Whole electrons as constraints: FSiO⁻ as the Si–O bond stretches, (6e, 6o)

The model geometry is Cs, with these bond lengths in Å: Si–O 1.56; Si–F 1.71. Angle: F–Si–O 110°. From there Si–O is set to r = 1.56, 3.1, 3.9 and 5 Å, the pieces moving rigidly. At each point H is the Coulomb Hamiltonian of 6 electrons in the 6 active orbitals of a ¹A′ CASSCF/def2-SVP solution, with 13 inner orbitals (11 a′, 2 a″) kept full. This finite model is defined by its integrals in double precision, and its lower bounds say nothing about the continuum.

The active orbitals are rotated to diagonalize their Löwdin population on one side of the bond, A (O), assigned to A if that exceeds ½, and made natural within each side. At 5 Å, A has orbitals 1 and 2 of these (Cs labels), where outer means beyond the valence shells:
1 (a′): O 2p
2 (a″): O 2pπ
3 (a′): σ(Si–F); F 2p 75%, Si 3p 14%
4 (a″): Si 3pπ
5 (a′): Si 3p
6 (a′): partly outer

E(r) is H's lowest singlet eigenvalue, in millihartree (mEh) from −463.141 hartree, and the stretching energy is E(5 Å) − E(1.56 Å). Do the density-matrix lower bounds share out fractions of an electron, and what does it buy to forbid that?

Energy bounds are rounded outwards (lower ones down, upper ones up). The gaps and percentages that follow come from the printed numbers.

⟨H⟩ is linear in the one- and two-electron density matrices (the moments), so its minimum under conditions that every state obeys is a lower bound, here certified in interval arithmetic. The minimizing moments are called the optimum. With annihilators a, occupations n = a†a and their total N, ⟨B†B⟩ ≥ 0 for any linear combination B of monomials aa (D), a†a† (Q) or a†a (G). For aaa (T1) or a†aa (T2), the three-electron terms cancel in ⟨B†B + BB†⟩ ≥ 0. The moments are spin-invariant, and obey the sum rules ⟨X(N − 6)⟩ = ⟨XS_z⟩ = 0 for X = 1 or a†a.

A count K, meaning a sum of occupations with integer coefficients, has integer eigenvalues, so ⟨(K − j)(K − j − 1)⟩ ≥ 0 for every whole j. This cut is linear in the moments. It says that if ⟨K⟩ has the fractional part f, then K's variance is at least f(1 − f), where G only asks for 0.

Full CI gives a numerically exact trial state Ψ, and a stretching energy of 230.907 mEh. Each lower bound below is followed by its gap to the trial energy, as a share of that. N_A counts the active electrons on A, and is listed by its mean and variance (rounded and uncertified). A ! marks a variance that no state could have.
r | E ≤ | N_A in Ψ | E ≥ by DQG | its N_A | E ≥ by DQG+T1+T2 | its N_A
1.56 Å | 0.169 | 2.677, 0.574 | −1.551 (0.74%) | 2.675, 0.564 | 0.019 (0.065%) | 2.676, 0.573
3.1 Å | 206.09 | 2.289, 0.216 | 189.55 (7.2%) | 2.362, 0.131 ! | 198.87 (3.1%) | 2.338, 0.147 !
3.9 Å | 226.576 | 2.044, 0.044 | 205.5 (9.1%) | 2.251, 0.025 ! | 207.84 (8.1%) | 2.250, 0.019 !
5 Å | 231.076 | 2.002, 0.002 | 205.9 (11%) | 2.255, 0.001 ! | 206.0 (11%) | 2.255, 0.001 !
So at 5 Å, DQG and DQG+T1+T2 share the charge between the sides as no state or mixture of states could.

At 5 Å, Ψ has the leading weights |112110⟩ 0.991, |110112⟩ 0.0069, |212100⟩ 0.0015 (digits are occupations), and the mean occupations 1.00, 1.00, 1.99, 1.00, 1.00, 0.01. The DQG optimum has 1.13, 1.13, 1.99, 0.88, 0.87, 0.01. A search over coefficients 0 and ±1 now adds, at first one at a time, cuts that are violated by over 0.001 (n with no arrow counts both spins). Each line describes the optimum under the cuts above it, only the first few are shown, and a sum marked ≈ was taken before rounding. From DQG, each line's cut is the best of up to six tried, except an opening one for N_A.

From DQG, where E ≥ 205.9:
K = N_A = n₁ + n₂ has the mean 1.130 + 1.125 ≈ 2.255 and, from its terms' variances and covariances, the variance 0.113 + 0.110 + 2(−0.111) ≈ 0.001, below 0.255×0.745 = 0.190 (in Ψ, 2.002 and 0.002). Imposing ⟨(K − 2)(K − 3)⟩ ≥ 0 gives E ≥ 230.920, with 99.4% of the gap closed.
K = n₂↑ + n₃↓ + n₆↑ − n₃↑ − n₆↓ has the mean 0.5000 and the variance 0.2414, below 0.5000×0.5000 = 0.2500 (in Ψ, 0.5000 and 0.2501). Imposing ⟨K(K − 1)⟩ ≥ 0 gains next to nothing.

From DQG+T1+T2, where E ≥ 206.0:
K = N_A = n₁ + n₂ has the mean 2.255 and the variance 0.001, below 0.255×0.745 = 0.190 (in Ψ, 2.002 and 0.002). Imposing ⟨(K − 2)(K − 3)⟩ ≥ 0 gives E ≥ 231.058, with 99.9% of the gap closed.

At 3.1 Å, the orbitals are 1 [O 2p, a′], 2 [O 2pπ, a″], 3 [σ(Si–F), a′], 4 [Si 3pπ, a″], 5 [Si 3p, a′] and 6 [partly outer, a′], with the first 2 on A. Ψ has the leading weights |112110⟩ 0.693, |212100⟩ 0.275, |122010⟩ 0.013, |110112⟩ 0.0049, and the mean occupations 1.28, 1.01, 1.99, 0.99, 0.72, 0.01. The DQG optimum has 1.30, 1.06, 1.99, 0.95, 0.69, 0.01.

From DQG, where E ≥ 189.55:
K = N_A = n₁ + n₂ has the mean 1.298 + 1.063 ≈ 2.362 and, from its terms' variances and covariances, the variance 0.215 + 0.067 + 2(−0.075) ≈ 0.131, below 0.362×0.638 = 0.231 (in Ψ, 2.289 and 0.216). Imposing ⟨(K − 2)(K − 3)⟩ ≥ 0 gives E ≥ 198.80, with 56% of the gap closed.
K = n₃↑ + n₄↑ + n₆↓ − n₃↓ − n₆↑ has the mean 0.4891 and the variance 0.2442, below 0.4891×0.5109 = 0.2499 (in Ψ, 0.4935 and 0.2504). Imposing ⟨K(K − 1)⟩ ≥ 0 gains next to nothing.

From DQG+T1+T2, where E ≥ 198.87:
K = N_A = n₁ + n₂ has the mean 2.338 and the variance 0.147, below 0.338×0.662 = 0.224 (in Ψ, 2.289 and 0.216). Imposing ⟨(K − 2)(K − 3)⟩ ≥ 0 gives E ≥ 203.26, with 61% of the gap closed.

The lower bounds after up to 17 such cuts each (at most 12 a round), with the share of each gap that the cut for N_A alone closes, and that all of them close (– if the search found none violated by over 0.001 at the start, or there was no gap):
r | DQG and cuts | N_A alone | all cuts | DQG+T1+T2 and cuts | N_A alone | all cuts
1.56 Å | −1.528 (0.73%) | – | 1.3% | 0.019 (0.065%) | – | –
3.1 Å | 198.84 (3.1%) | 56% (E ≥ 198.80) | 56% | 203.26 (1.2%) | 61% (E ≥ 203.26) | 61%
3.9 Å | 224.40 (0.94%) | 89% (E ≥ 224.36) | 90% | 225.922 (0.28%) | 97% (E ≥ 225.922) | 97%
5 Å | 230.958 (0.051%) | 99.4% (E ≥ 230.920) | 99.5% | 231.058 (0.0078%) | 99.9% (E ≥ 231.058) | 99.9%

At 5 Å, DQG with cuts (5.6 s, the whole search included) is tighter than DQG+T1+T2 without (1.7 s). In this orbital space the stretching energy is at least 205.9 − 0.169 = 205.731 mEh by DQG, and at least 231.058 − 0.169 = 230.889 by DQG+T1+T2 and cuts.